Two-electron density-matrix bounds for the cyclopropenyl radical (C₃H₃) with C1–C3 at 1.9 Å, (5e, 5o)

The model geometry is Cs, with these bond lengths in Å: C1–C2, C2–C3 1.46; C1–C3 1.32; C1–H1, C3–H3 1.08; C2–H2 1.09. Angles: H2–C2–C1 129°, H1–C1–C2 148°. Dihedrals: C3–C2–C1–H1 178°, H2–C2–C1–C3 about 114°. From there C1–C3 is set to 1.9 Å, with the other exactly given coordinates fixed. H is the Coulomb Hamiltonian of 5 electrons in the 5 natural orbitals of a ²A″ CASSCF/cc-pVDZ solution, with 8 inner orbitals (5 a′, 3 a″) kept full. This finite model is defined by its integrals in double precision, and its lower bounds say nothing about the continuum.

Orbitals (Cs labels; main atomic weights):
1 (a′): mixed; C1/C3 2p 54%, C2 2p 39%
2 (a′): mixed; C1/C3 2p 83%, C1/C3 2s 9%
3 (a″): mixed; C1/C3 2p 98%
4 (a″): σ*(C1–C3); C1/C3 2p 74%, C1/C3 2s 21%
5 (a′): mixed; C1/C3 2p 48%, C2 2p 47%

The determinant Φ with occupations |22100⟩ and unpaired spins up lies at −115.0753 hartree. E is H's lowest doublet eigenvalue, in millihartree (mEh) from there, and −E will be called the correlation energy. How closely does each positivity condition bound E, and what does it forbid?

Energy bounds are rounded outwards (lower ones down, upper ones up). The gaps and percentages that follow come from the printed numbers, and are rounded down where marked ≥.

⟨H⟩ is linear in the one- and two-electron density matrices (the moments), so its minimum under conditions that every state obeys is a lower bound, here certified in interval arithmetic. The minimizing moments are called the optimum. With annihilators a, occupations n = a†a and their total N, ⟨B†B⟩ ≥ 0 for any linear combination B of monomials aa (D), a†a† (Q) or a†a (G). For aaa (T1) or a†aa (T2), the three-electron terms cancel in ⟨B†B + BB†⟩ ≥ 0. With S_z = S = 1/2, the sum rules are ⟨X(N↑ − 3)⟩ = ⟨X(N↓ − 2)⟩ = ⟨XS₊⟩ = 0 for X = 1 or a†a. They fix 3 ↑↑, 6 ↑↓ and 1 ↓↓ electron pairs, and 1, 6 and 3 hole pairs. The 249 distinct moments fill blocks of these sizes.
operators | A′ | A″
D, Q, ΔS_z = 0 | 13 | 12
D, Q, ΔS_z = ±1 | 4 | 6
G, ΔS_z = 0 | 26 | 24
G, ΔS_z = ±1 | 13 | 12
T1, ΔS_z = ±1/2 | 24 | 26
T1, ΔS_z = ±3/2 | 4 | 6
T2, ΔS_z = ±1/2 | 87 | 88
T2, ΔS_z = ±3/2 | 24 | 26

H couples Φ by V = 90 mEh to a function with occupations |12101⟩ that lies Δ = 363 above it, so those two alone reach about Δ/2 − √(V² + Δ²/4) = −21. Full CI (36 ²A″ functions) gives a state Ψ with the leading weights |22100⟩ 0.834, |12101⟩ 0.039, |20120⟩ 0.038, |02102⟩ 0.025, |21011⟩ 0.015, |11120⟩ 0.0098 and occupations 1.870, 1.851, 0.992, 0.146, 0.142. Ψ proves E ≤ −107.641 and is numerically exact, so a lower bound's gap to that is its own slack. Among cheaper upper bounds, CISD (22 functions) gives −97.8 and CISDT (34 functions) gives −104.7, with excitations counted by orbital occupations.

In the ladder, Pauli caps each spin orbital at one electron. An eigenvalue is the least value of a condition's mean square over B with coefficients of norm 1, and the last column has those below −10⁻⁵ of the next two conditions, at each optimum.
conditions | E ≥ | gap | gap over −E | seconds | eigenvalues
D | −792 | 684.359 | 636% | 0.07 | Q −1.0, G −3.1
D+Pauli | −753 | 645.359 | 600% | 0.07 | Q −0.71, G −2.4
DQ | −380 | 272.359 | 253% | 0.09 | G −0.85, T1 −0.43
DG | −117.97 | 10.329 | 9.6% | 0.1 | Q −0.017, T1 −0.024
DQG | −116.57 | 8.929 | 8.3% | 0.1 | T1 −0.020, T2 −0.032
DQG+T1 | −109.77 | 2.129 | 2.0% | 0.2 | T2 −0.0059
DQG+T2 | −108.302 | 0.661 | 0.61% | 0.8 | T1 −0.00014
DQG+T1+T2 | −108.286 | 0.645 | 0.60% | 1.2 | –

D alone lets orbital 2 [mixed] hold 2.05 electrons, and Pauli closes 5.7% of the D gap.

The D+Pauli optimum violates Q, for example on orbitals 2, 3 [mixed]. For B = a†₂↑a†₃↑, B†B = (1−n₂↑)(1−n₃↑) = 1 − n₂↑ − n₃↑ + n₂↑n₃↑ has the mean 0.005 in Ψ, but −0.489 in that optimum. In all, Q closes 58% of the D+Pauli gap. Imposing this inequality alone gives E ≥ −741, or 3.2% of the gain from Q. All of Q on these 2 orbitals gives E ≥ −733, or 5.4% of that gain.

The DQ optimum violates G, for example on orbitals 4 [σ*(C1–C3)] and 5 [mixed]. For B = a†₅↑a₄↓, B†B = n₄↓(1−n₅↑) = n₄↓ − n₄↓n₅↑ has the mean 0.051 in Ψ, but −0.114 in that optimum. In all, G closes 97% of the DQ gap. Imposing this inequality alone gains next to nothing. All of G on these 2 orbitals gains next to nothing.

The DG optimum violates Q, for example on orbitals 1, 2 [mixed], 4 [σ*(C1–C3)] and 5 [mixed]. Take B₁ = a†₄↑a†₄↓, B₂ = a†₅↑a†₅↓, B₃ = a†₂↑a†₂↓ and B₄ = a†₁↑a†₁↓.
rounded mean of | Ψ | DG
B₁†B₁ = (1−n₄↑)(1−n₄↓) = 1 − n₄↑ − n₄↓ + n₄↑n₄↓ | 0.913 | 0.897
B₂†B₂ = (1−n₅↑)(1−n₅↓) = 1 − n₅↑ − n₅↓ + n₅↑n₅↓ | 0.892 | 0.888
B₃†B₃ = (1−n₂↑)(1−n₂↓) = 1 − n₂↑ − n₂↓ + n₂↑n₂↓ | 0.052 | 0.059
B₄†B₄ = (1−n₁↑)(1−n₁↓) = 1 − n₁↑ − n₁↓ + n₁↑n₁↓ | 0.031 | 0.040
B₁†B₂ = a₄↓a₄↑a†₅↑a†₅↓ = a†₅↑a†₅↓a₄↓a₄↑ | 0.004 | 0.027
B₁†B₃ = a₄↓a₄↑a†₂↑a†₂↓ = a†₂↑a†₂↓a₄↓a₄↑ | −0.201 | −0.208
B₁†B₄ = a₄↓a₄↑a†₁↑a†₁↓ = a†₁↑a†₁↓a₄↓a₄↑ | −0.035 | −0.080
B₂†B₃ = a₅↓a₅↑a†₂↑a†₂↓ = a†₂↑a†₂↓a₅↓a₅↑ | −0.030 | −0.081
B₂†B₄ = a₅↓a₅↑a†₁↑a†₁↓ = a†₁↑a†₁↓a₅↓a₅↑ | −0.153 | −0.179
B₃†B₄ = a₂↓a₂↑a†₁↑a†₁↓ = a†₁↑a†₁↓a₂↓a₂↑ | 0.009 | 0.016
For B = B₁ + B₂ + 3B₃ + 4B₄, the last column gives ⟨B†B⟩ = 0.897 + 0.888 + 9×0.059 + 16×0.040 + 2×0.027 − 6×0.208 − 8×0.080 − 6×0.081 − 8×0.179 + 24×0.016 = −0.412, against 0.103 in Ψ. In all, Q closes 14% of the DG gap. Imposing this 4×4 block alone gives E ≥ −117.74, or 16% of the gain from Q. All of Q on these 4 orbitals gives E ≥ −117.20, or 55% of that gain.

The DQG optimum violates T1, for example on orbitals 2, 3 [mixed], 4 [σ*(C1–C3)] and 5 [mixed]. Take B₁ = a₅↓a₃↓a₂↑ and B₂ = a₄↓a₃↓a₃↑ (braces are anticommutators).
rounded mean of | Ψ | DQG
{B₁†, B₁} = n₂↑n₃↓n₅↓ + (1−n₂↑)(1−n₃↓)(1−n₅↓) = 1 − n₂↑ − n₃↓ − n₅↓ + n₂↑n₃↓ + n₂↑n₅↓ + n₃↓n₅↓ | 0.046 | 0.057
{B₂†, B₂} = n₃↑n₃↓n₄↓ + (1−n₃↑)(1−n₃↓)(1−n₄↓) | 0.009 | 0.005
{B₁†, B₂} = [n₃↓ + (1−n₃↓)]a†₂↑a†₅↓a₄↓a₃↑ = a†₂↑a†₅↓a₄↓a₃↑ | −0.017 | −0.026
In the last column the cross term's size exceeds the Cauchy–Schwarz limit √(0.057×0.005) = 0.017. For B = B₁ + 2B₂, ⟨B†B + BB†⟩ = 0.057 + 4×0.005 − 4×0.026 = −0.027, against 0.014 in Ψ. In all, T1 closes 76% of the DQG gap. Imposing this 2×2 block alone gives E ≥ −116.52, or 0.7% of the gain from T1. All of T1 on these 4 orbitals gives E ≥ −114.86, or 25% of that gain.

The DQG optimum violates T2, for example on orbitals 1, 2, 3 [mixed], 4 [σ*(C1–C3)] and 5 [mixed]. Take B₁ = a†₄↑a₅↑a₃↑, B₂ = a†₁↓a₃↓a₃↑ and B₃ = a†₂↓a₃↓a₃↑.
rounded mean of | Ψ | DQG
{B₁†, B₁} = n₃↑(1−n₄↑)n₅↑ + (1−n₃↑)n₄↑(1−n₅↑) = n₄↑ − n₃↑n₄↑ + n₃↑n₅↑ − n₄↑n₅↑ | 0.046 | 0.043
{B₂†, B₂} = (1−n₁↓)n₃↑n₃↓ + n₁↓(1−n₃↑)(1−n₃↓) | 0.021 | 0.028
{B₃†, B₃} = (1−n₂↓)n₃↑n₃↓ + n₂↓(1−n₃↑)(1−n₃↓) | 0.010 | 0.010
{B₁†, B₂} = [n₃↑ + (1−n₃↑)]a†₁↓a†₅↑a₄↑a₃↓ = a†₁↓a†₅↑a₄↑a₃↓ | 0.003 | 0.007
{B₁†, B₃} = [n₃↑ + (1−n₃↑)]a†₂↓a†₅↑a₄↑a₃↓ = a†₂↓a†₅↑a₄↑a₃↓ | −0.008 | −0.018
{B₂†, B₃} = −[n₃↑n₃↓ − (1−n₃↑)(1−n₃↓)]a†₂↓a₁↓ = (1 − n₃↑ − n₃↓)a†₂↓a₁↓ | 0.008 | 0.016
For B = B₁ − B₂ + 2B₃, the last column gives ⟨B†B + BB†⟩ = 0.043 + 0.028 + 4×0.010 − 2×0.007 − 4×0.018 − 4×0.016 = −0.039, against 0.037 in Ψ. In all, T2 closes 93% of the DQG gap. Imposing this 3×3 block alone gives E ≥ −116.54, or 0.4% of the gain from T2.

T2 closes 70% of the DQG+T1 gap. Its eigenvalue −0.0059 at that optimum belongs to B = 0.49 n₄↓a₂↑ + 0.31 n₄↑a₂↑ + 0.29 n₃↑a₂↑ − 0.29 a†₂↓a₄↓a₄↑ + 0.28 n₃↓a₂↑ + …

The optima's moments, here and above, are uncertified. In this selection, n with no arrow counts both spins, and S is an orbital's spin.
rounded mean of | Ψ | DQG+T1+T2 | DQG+T1 | DQG | DQ
n₁ | 1.870 | 1.868 | 1.870 | 1.860 | 1.453
n₂ | 1.851 | 1.849 | 1.846 | 1.831 | 1.364
n₃ | 0.992 | 0.992 | 0.985 | 0.985 | 0.834
n₄ | 0.146 | 0.148 | 0.152 | 0.168 | 0.637
n₅ | 0.142 | 0.143 | 0.147 | 0.156 | 0.711
a†₄↑a†₄↓a₂↓a₂↑ | −0.201 | −0.201 | −0.204 | −0.207 | −0.212
a†₅↑a†₅↓a₁↓a₁↑ | −0.153 | −0.153 | −0.154 | −0.173 | −0.099
a†₄↑a†₄↓a₁↓a₁↑ | −0.035 | −0.035 | −0.036 | −0.054 | −0.033
S₃·S₅ | −0.028 | −0.028 | −0.026 | −0.026 | 0.024
S₁·S₃ | −0.023 | −0.023 | −0.022 | −0.022 | −0.049

So −108.286 ≤ E ≤ −107.641. CISD provably holds at least 97.8/116.57 ≥ 83.8% of the correlation energy by DQG, and 97.8/108.286 ≥ 90.3% by DQG+T1+T2.